When does a Dirac level dive? Critical couplings of a Coulomb field with a conical cap

In the continuum in three dimensions (ħ = c = 1, unit mass), the radial Dirac equations are G′ + κG/r = (1 + E − V)F and F′ − κF/r = (1 − E + V)G. Here V = −ζf, with f = (2 − r/0.02)/0.02 for r < 0.02 and 1/r beyond. For κ = −1, 1 and −2, bound the ζ at which the lowest level reaches the lower continuum, E = −1. Errors are relative to that ζ.

Bounds are rounded outwards (lower ones down, upper ones up). Errors come from the printed numbers.

At E = −1, eliminating F leaves the form ∫[(G′ + κG/r)²/(ζf) + (2 − ζf)G²] dr, which is positive until the level dives. Completing the square with any y(r) gives ζ ≥ inf L, where L = (2 + y′ − 2κy/r)/((1 + y²)f). Setting the form to zero for a trial G, with averages in G², gives ζ ≤ (1 + √(1 + PK))/P, with P = ⟨f⟩ and K = ⟨(G′/G + κ/r)²/f⟩. From a simple start, and with coefficients from convex optimization, each step adds the term that does best and can be rounded and proved in interval arithmetic, with near ties going to the shorter formula. A few of the others, picked by rank, are compared with it, using unrounded and uncertified optima. The tables give L at a few radii, the lower bound's error, and the time to round and prove it. Errors are measured from the middle of a validated node count's interval.

Take κ = −1.
1. With y = 1, L = (2 + 2/r)/(2f) ≥ 1.01, tightest at r ≈ 0.020.
2. Adding 1/(0.02 + r) removes 76% of the error. That gain would be 93% as large with ln(1 + 200r) and 41% with r/(0.04 + r²). With y = 1.31 − 0.026/(0.02 + r), y′ + 2y/r = 2.62/r − 2.6(1 + 25r)/(r(1 + 50r)²) and L ≥ 1.168, tightest at r ≈ 0.019 and 0.11.
A node count gives 1.2172 < ζ < 1.2173.
step | L(0.006) | L(0.021) | L(0.058) | L(0.18) | L(0.7) | error | time
1 | 1.97 | 1.02 | 1.06 | 1.18 | 1.70 | 17% | 9 ms
2 | 1.543 | 1.180 | 1.186 | 1.186 | 1.519 | 4.0% | 50 ms
G = r e^(−21r) has P ≈ 20.1053 and K = ⟨21²/f⟩ ≈ 31.5385, so ζ ≤ 1.304 (7.1%). G = r^(3/2) e^(−12r^(1/3)) has P ≈ 13.2738 and K = ⟨(0.5/r − 4/r^(2/3))²/f⟩ ≈ 17.5392, so ζ ≤ 1.228 (0.88%).

Take κ = 1.
1. With y = −1, L = (2 + 2/r)/(2f) ≥ 1.01, tightest at r ≈ 0.020.
2. Adding 1/√r removes 70% of the error. That gain would be 98% as large with 1/r. The constant drops out. With y = −0.184/√r, y′ − 2y/r = 0.46/r^(3/2) and L ≥ 1.213, tightest at r ≈ 0.018 and 0.16.
3. Adding e^(−200r) removes 47% of the error. That gain would be 71% as large with r/(0.0004 + r²). With y = −0.199/√r − 4.8e^(−200r), y′ − 2y/r = 0.4975/r^(3/2) + (9.6/r + 960)e^(−200r) and L ≥ 1.253, tightest at r ≈ 0.018 and 0.16.
A node count gives 1.2982 < ζ < 1.2983.
step | L(0.006) | L(0.017) | L(0.044) | L(0.13) | L(0.5) | error | time
1 | 1.97 | 1.04 | 1.04 | 1.13 | 1.50 | 22% | 6 ms
2 | 1.756 | 1.218 | 1.289 | 1.218 | 1.546 | 6.6% | 20 ms
3 | 1.267 | 1.255 | 1.298 | 1.257 | 1.579 | 3.5% | 50 ms
G = r² e^(−34r) has P ≈ 16.9236 and K = ⟨(3/r − 34)²/f⟩ ≈ 34.7968, so ζ ≤ 1.50 (16%). G = r² e^(−14r^(1/3)) has P ≈ 9.91373 and K = ⟨(3/r − 14/(3r^(2/3)))²/f⟩ ≈ 14.5982, so ζ ≤ 1.319 (1.6%).

Take κ = −2.
1. With y = 1, L = (2 + 4/r)/(2f) ≥ 2.01, tightest at r ≈ 0.020.
2. Adding 1/(0.02 + r) removes 71% of the error. That gain would be 96% as large with r/(0.01 + r). With y = 1.36 − 0.025/(0.02 + r), y′ + 4y/r = 5.44/r − 2.5(2 + 75r)/(r(1 + 50r)²) and L ≥ 2.132, tightest at r ≈ 0.019 and 0.13.
3. Adding r/(0.01 + r²) removes 39% of the error. That gain would be 83% as large with r e^(−10r). With y = 1.64 − 0.032/(0.02 + r) − 0.043r/(0.01 + r²), y′ + 4y/r = 6.56/r − 3.2(2 + 75r)/(r(1 + 50r)²) − 21.5(1 + 60r²)/(1 + 100r²)² and L ≥ 2.151, tightest at r ≈ 0.019, 0.069 and 0.26.
A node count gives 2.1812 < ζ < 2.1813.
step | L(0.01) | L(0.025) | L(0.058) | L(0.15) | L(0.5) | error | time
1 | 2.68 | 2.02 | 2.06 | 2.15 | 2.50 | 7.9% | 7 ms
2 | 2.510 | 2.171 | 2.169 | 2.137 | 2.313 | 2.3% | 40 ms
3 | 2.556 | 2.176 | 2.155 | 2.161 | 2.199 | 1.4% | 0.2 s
G = r² e^(−46r) has P ≈ 22.7303 and K = ⟨46²/f⟩ ≈ 115.084, so ζ ≤ 2.30 (5.4%). G = r^(5/2) e^(−20r^(1/3)) has P ≈ 15.3679 and K = ⟨(0.5/r − 20/(3r^(2/3)))²/f⟩ ≈ 69.6351, so ζ ≤ 2.195 (0.63%).

The local and trial bounds alone prove that κ = −1 dives before κ = 1, and prove that κ = 1 dives before κ = −2. With ζ = Z/137, they put the critical charge for κ = −1 between 160.0 and 168.3.